Boundary terms in a cluster bound for the spinless t–V model on a chain with triangles, four-rings, pentagons and four sites per cell at n = 1/2

Spinless fermions move on an infinite one-dimensional lattice with sites A, B, C and D in each cell. Each cell's bonds, with the far end's cell offset in brackets, are of five types:
  α: A–C
  β: B–C, C–D
  γ: B–D
  δ: A–C(1), C–A(1)
  ζ: B–D(1)
Coordination numbers are 3 for A, B and D, and 5 for C.

  H = Σ_bonds [−t T_ij + V q_i q_j],

with T_ij = c†_i c_j + h.c. and q_i = n_i − ½. Here t = 1 and V = 1.5. There are n = 1/2 fermions per site, or 2 per cell, and e is the ground-state energy per site.

Take the cluster A0 B0 C0 D0 A1 B1 C1 D1 A2, with sites numbered 1 to 9 in that order. Sites are named by position, so B1 is site B of cell 1. Which equalities between the means of equivalent operators raise its lower bound on e most, once the weights of H's own terms are optimized?

Bounds are rounded outwards (lower ones down, upper ones up). Gaps and percentages come from the printed numbers.

Averaging a ground state over the lattice's symmetries keeps its energy and gives equivalent terms equal means. The equivalent sites are B ~ D. So if a cluster operator h has the same total coefficient, for each type of term, as one cell of H − μ Σ q_i, then 4e = ⟨h⟩, which is at least the lowest level λ of h over all sectors of particle number. Each bound has its own best μ, and a cluster's means refer to a mixture of the lowest states of h with the right density. The cluster has the bonds α 13 57, β 23 34 67 78, γ 24 68, δ 17 35 79, ζ 28. Equal weights give
  h = −0.5(T_13 + T_23 + T_24 + T_34 + T_57 + T_67 + T_68 + T_78) − (2/3)(T_17 + T_35 + T_79) − T_28 + 0.75(q_1 q_3 + q_2 q_3 + q_2 q_4 + q_3 q_4 + q_5 q_7 + q_6 q_7 + q_6 q_8 + q_7 q_8) + (q_1 q_7 + q_3 q_5 + q_7 q_9) + 1.5 q_2 q_8 − μ[(1/3)(q_1 + q_5 + q_9) + 0.5(q_2 + q_3 + q_4 + q_6 + q_7 + q_8)],
and e ≥ −1.1125 at μ ≈ −0.14. The largest sector has 126 states. Some of the means that should agree are (uncertified)
  T_13 0.341, T_57 0.211;
  q_1 q_3 −0.093, q_5 q_7 −0.073;
  T_23 0.248, T_34 0.434, T_67 0.360, T_78 0.210;
  q_2 q_3 −0.019, q_3 q_4 −0.059, q_6 q_7 −0.038, q_7 q_8 −0.018;
  T_24 0.577, T_68 0.596;
  T_17 0.464, T_35 0.670, T_79 0.630;
  q_1 q_7 −0.122, q_3 q_5 −0.162, q_7 q_9 −0.162;
  q_1 0.260, q_5 0.199, q_9 0.233;
  q_2 −0.013, q_4 −0.104, q_6 −0.128, q_8 0.011.
The optimized weights, at μ = −0.23, round to
  h = −0.27 T_13 − 0.73 T_57 − 0.41 T_23 − 0.12 T_34 − 0.57 T_67 − 0.9 T_78 − 0.64 T_24 − 0.36 T_68 − 0.92 T_17 − 0.27 T_35 − 0.81 T_79 − T_28 + 0.13 q_1 q_3 + 1.37 q_5 q_7 + 0.71 q_2 q_3 + 0.53 q_3 q_4 + 0.81 q_6 q_7 + 0.95 q_7 q_8 + 0.84 q_2 q_4 + 0.66 q_6 q_8 + 1.71 q_1 q_7 + 0.15 q_3 q_5 + 1.14 q_7 q_9 + 1.5 q_2 q_8 + 0.06 q_1 + 0.06 q_5 + 0.11 q_9 + 0.34 q_2 − 0.1 q_4 − 0.07 q_6 + 0.29 q_8 + 0.04 q_3 + 0.19 q_7.
With 0, 1, 2, … fermions the lowest levels are about 2.16, −1.79, −3.82, −4.284, −4.289, −4.288, −4.20, −3.75, −1.16, 3.08. The proved minimum gives e ≥ −4.2891/4 ≥ −1.0723. A separate certificate, not shown, has less rounded coefficients, and its own minimum over all particle numbers gives −1.0721.

Upper bounds come from trial states. Uncorrelated sites, filled at random, have energy 0. A Hartree–Fock state with about equal densities on equivalent sites gives e ≤ −0.9620. Matrix-product states of bond dimension 16, 40 and 100 give e ≤ −0.9715, −0.9754 and −0.9759. A gap is the distance from a lower bound to −0.9759, relative to the energy 0.9759 gained over the uncorrelated sites.

If operators F and G are equivalent in the lattice, a multiple of F − G may be added to h, and the best one forces ⟨F⟩ = ⟨G⟩. For the five types of operator whose means disagree most, among simple ones on up to three orbitals, imposing just the most violated relation gives
  T_47 − T_36, with mean 0.164: e ≥ −1.0692;
  T_56 − T_12, with mean 0.123: e ≥ −1.0706;
  T_18 − T_69, with mean 0.116: e ≥ −1.0703;
  T_59 − T_15, with mean 0.114: e ≥ −1.0713;
  T_89 − T_45, with mean 0.082: e ≥ −1.0717.
Each step below makes such trials and keeps the best, reoptimizing all coefficients. An arrow is a translation, and ~ another symmetry.
step | F | G | their sites | ⟨F⟩, ⟨G⟩ before | both after | lower bound | its rise as a share of the starting gap
1 | T_47 | T_36 | D0 C1 ~ C0 B1 | −0.081, −0.245 | −0.112 | −1.0692 | 3.0%
2 | q_9 T_67 | q_1 T_78 | A2 B1 C1 ~ A0 C1 D1 | 0.111, 0.067 | 0.090 | −1.0669 | 2.4%
3 | q_1 T_59 | q_9 T_15 | A0 A1 A2 ~ A2 A0 A1 | −0.009, −0.056 | −0.020 | −1.0652 | 1.8%
4 | T_89 | T_16 | D1 A2 ~ A0 B1 | 0.027, −0.106 | 0.010 | −1.0634 | 1.9%
5 | T_14 | T_12 | A0 D0 ~ A0 B0 | 0.113, −0.151 | −0.066 | −1.0604 | 3.1%
6 | T_25 | T_69 | B0 A1 → B1 A2 | −0.094, −0.200 | −0.130 | −1.0592 | 1.2%
7 | q_5 T_69 | q_1 T_25 | A1 B1 A2 → A0 B0 A1 | 0.034, −0.021 | −0.007 | −1.0578 | 1.5%
8 | q_9 T_58 | q_5 T_14 | A2 A1 D1 → A1 A0 D0 | 0.009, −0.021 | −0.002 | −1.0574 | 0.4%
9 | q_8 T_34 | q_2 T_67 | D1 C0 D0 ~ B0 B1 C1 | 0.023, 0.002 | 0.010 | −1.0569 | 0.5%
10 | q_8 T_59 | q_6 T_15 | D1 A1 A2 ~ B1 A0 A1 | 0.006, −0.023 | 0.001 | −1.0566 | 0.3%
11 | T_56 | T_58 | A1 B1 ~ A1 D1 | −0.048, −0.097 | −0.073 | −1.0564 | 0.2%
12 | q_5 T_89 | q_1 T_45 | A1 D1 A2 → A0 D0 A1 | 0.006, −0.016 | −0.004 | −1.0562 | 0.2%

At step 3 the largest mismatch, 0.142 between T_14 and T_12, would have gained 0.0008, against 0.0017 for the one kept.

Optimizing the weights of H's terms imposes 20 relations and gives −1.0721. Whole families add to that:
family | more relations | lower bound | share of that gap closed
+ T_ij | 11 | −1.0619 | 11%
+ q_k q_i q_j | 36 | −1.0683 | 4.0%
+ q_i q_j | 11 | −1.0686 | 3.6%
+ the families on up to two orbitals together | 22 | −1.0596 | 13%
The single families' largest mismatches at the optimized weights are T_47 −0.081 against T_36 −0.245; q_3 q_4 q_6 0.026 against q_4 q_6 q_7 0.016; q_4 q_7 0.009 against q_3 q_6 −0.012.

Result: −1.0562 ≤ e ≤ −0.9759, a gap of 8.2%. The lower bound comes from step 12, by a separate certificate that is not shown. The best mean-field energy found, −0.9620, is too high by 0.0139 to 0.0942.